The saturation field of the Hubbard model on the simple cubic lattice

Spin-½ electrons move on an infinite three-dimensional lattice. The bond vectors, in the lattice basis, are (1,0,0), (0,1,0), (0,0,1). Each site has six bonds.

  H = −Σ_bonds t T_ij + Σ_sites U d_i,

with T_ij = Σ_σ (c†_iσ c_jσ + h.c.), n_i = n_i↑ + n_i↓ and d_i = n_i↑ n_i↓. Here t = 1 and U = 6. There is n = 1 electron per site. A field adds −ω times the total Sᶻ. What is the least ω = ω_c at which the state with all spins up is a ground state?

Bounds are rounded outwards (lower ones down, upper ones up), and Lanczos's values of Δ up; a tiny safety margin can shift even round values. Percentages come from the printed bounds.

A lower bound on ω_c. The polarized state cannot hop, and is an eigenstate of H with energy 0 per site. If one flipped spin changes H by Δ, a dilute gas of them wins for ω < −Δ. Apply S⁻_i, summed over the cells R with phase exp(ik·R) at k = (π, π, π). Lanczos's recursion from this state has the diagonal elements 0, 6, 6, 6, 6 and squared couplings 24, 36, 340/9, 308/9. Two vectors give Δ = 3 − √(9 + 24) ≤ −2.7445, and further ones −3.8629, −4.5153 and −4.8910.
A larger basis has every configuration, up to translation, that H reaches in a few steps from a flip within one site. With 129 of them, the lowest Δ is about 0.000 at k = (0, 0, 0), −0.633 at (0, 0, π/2), −1.211 at (0, 0, π), −2.060 at (0, π, π/2), −2.792 at (0, π, π), −3.698 at (2π/3, 2π/3, 2π/3) and −4.924 at (π, π, π). At k = (π, π, π) the proved bounds are:
steps | configurations | ω_c is at least
1 | 7 | 2.7445
2 | 25 | 3.8629
3 | 63 | 4.5212
4 | 129 | 4.9242
6 | 377 | 5.3611
8 | 833 | 5.5782
The flip can also fall apart. A hole at k = (π, π, π) changes H by at most −6.0000, and a distant down electron at k = (0, 0, 0) by at most 0.0000, so ω_c ≥ 6, which is better.

An upper bound. Spread the terms of one cell of H − ωSᶻ − μ Σ n_i over equivalent places in a cluster operator h. The whole is then a positive sum of symmetric copies of h, so if all spins up is lowest in each, it is an exact ground state. The table has the least ω for which this was proved, with each type of term's total shared equally and with the shares optimized. Sites are named by position, so 100 is the site at (1,0,0).
row | sites | bonds | equal weights | optimized | excess over 6 | seconds
(a) | 000 001 | 1 | 9.370 | 9.370 | 56% | <0.1
(b) | 000 001 010 | 2 | 9.462 | 8.486 | 41% | <0.1
(c) | 000 001 010 011 | 4 | 8.058 | 8.058 | 34% | <0.1
(d) | 000 001 010 100 | 3 | 10.322 | 8.001 | 33% | 0.1
(e) | 000 001 010 011 100 | 5 | 8.733 | 7.730 | 29% | 0.3
(f) | 001 010 011 012 021 | 4 | 11.310 | 7.685 | 28% | 0.2
(g) | 000 001 010 011 100 101 | 7 | 8.092 | 7.524 | 25% | 0.7
(h) | 001 010 011 012 021 111 | 5 | 12.305 | 7.461 | 24% | 0.6
(i) | 000 001 010 011 100 101 110 | 9 | 7.822 | 7.374 | 23% | 2
(j) | 011 101 110 111 112 121 211 | 6 | 13.275 | 7.292 | 22% | 2

Row (a), with sites numbered from 1 as listed, has bonds 12. At ω = 9.37 and μ = 1.32, take
  h = −3 T_12 + 6(d_1 + d_2)/2 − 1.32(n_1 + n_2)/2 − 9.37(Sᶻ_1 + Sᶻ_2)/2.
All spins up has −6.005. With Sᶻ lower by ½, 1, 3/2, … the lowest levels exceed that by about 0.003, 0.0003, 4.69, 9.37. So ω_c ≤ 9.37.

Row (b) has bonds 12 13. At ω = 8.49 and μ = 3.333, take
  h = −3(T_12 + T_13)/2 + 4.243 d_1 + 1.757(d_2 + d_3)/2 − 2.232 n_1 − 1.101(n_2 + n_3)/2 − 4.244 Sᶻ_1 − 4.246(Sᶻ_2 + Sᶻ_3)/2.
All spins up has −7.578. The levels exceed that by about 0.24, 0.002, 1.12, 1.99, 5.92, 8.49. So ω_c ≤ 8.49. The table's 8.486 has a separate certificate, not shown, with less rounded coefficients.

Row (g) has bonds 12 13 15 24 26 34 56. At ω = 7.53 and μ = 3.333, take
  h = −0.936 T_12 − 1.834(T_13 + T_15 + T_24 + T_26)/4 − 0.23(T_34 + T_56)/2 + 4.306(d_1 + d_2)/2 + 1.694(d_3 + d_4 + d_5 + d_6)/4 − 2.264(n_1 + n_2)/2 − 1.069(n_3 + n_4 + n_5 + n_6)/4 − 4.662(Sᶻ_1 + Sᶻ_2)/2 − 2.868(Sᶻ_3 + Sᶻ_4 + Sᶻ_5 + Sᶻ_6)/4.
All spins up has −7.098. The levels exceed that by about 0.05, 0.001, 0.32, 0.55, 0.91, 1.17, 1.59, 1.94, 3.06, 3.75, 6.08, 7.53. So ω_c ≤ 7.53. The table's 7.524 has a separate certificate.

Row (h) has bonds 13 23 34 35 36. At ω = 7.47 and μ = 3.525, take
  h = −3(T_13 + T_23 + T_34 + T_35 + T_36)/5 + 2.27(d_1 + d_2 + d_4 + d_5 + d_6)/5 + 3.73 d_3 − 1.573(n_1 + n_2 + n_4 + n_5 + n_6)/5 − 1.952 n_3 − 3.738(Sᶻ_1 + Sᶻ_2 + Sᶻ_4 + Sᶻ_5 + Sᶻ_6)/5 − 3.732 Sᶻ_3.
All spins up has −7.26. The levels exceed that by about 0.02, 0.002, 0.41, 0.68, 1.10, 1.37, 1.80, 2.07, 2.52, 2.77, 5.97, 7.47. So ω_c ≤ 7.47. The table's 7.461 has a separate certificate.

Row (j) is best, and equal weights reach only 7.822. Result: 6 ≤ ω_c ≤ 7.292. So no larger complex can lie more than 1.292 per flip below the best of the trial states. The upper bound comes from row (j), by a separate certificate that is not shown.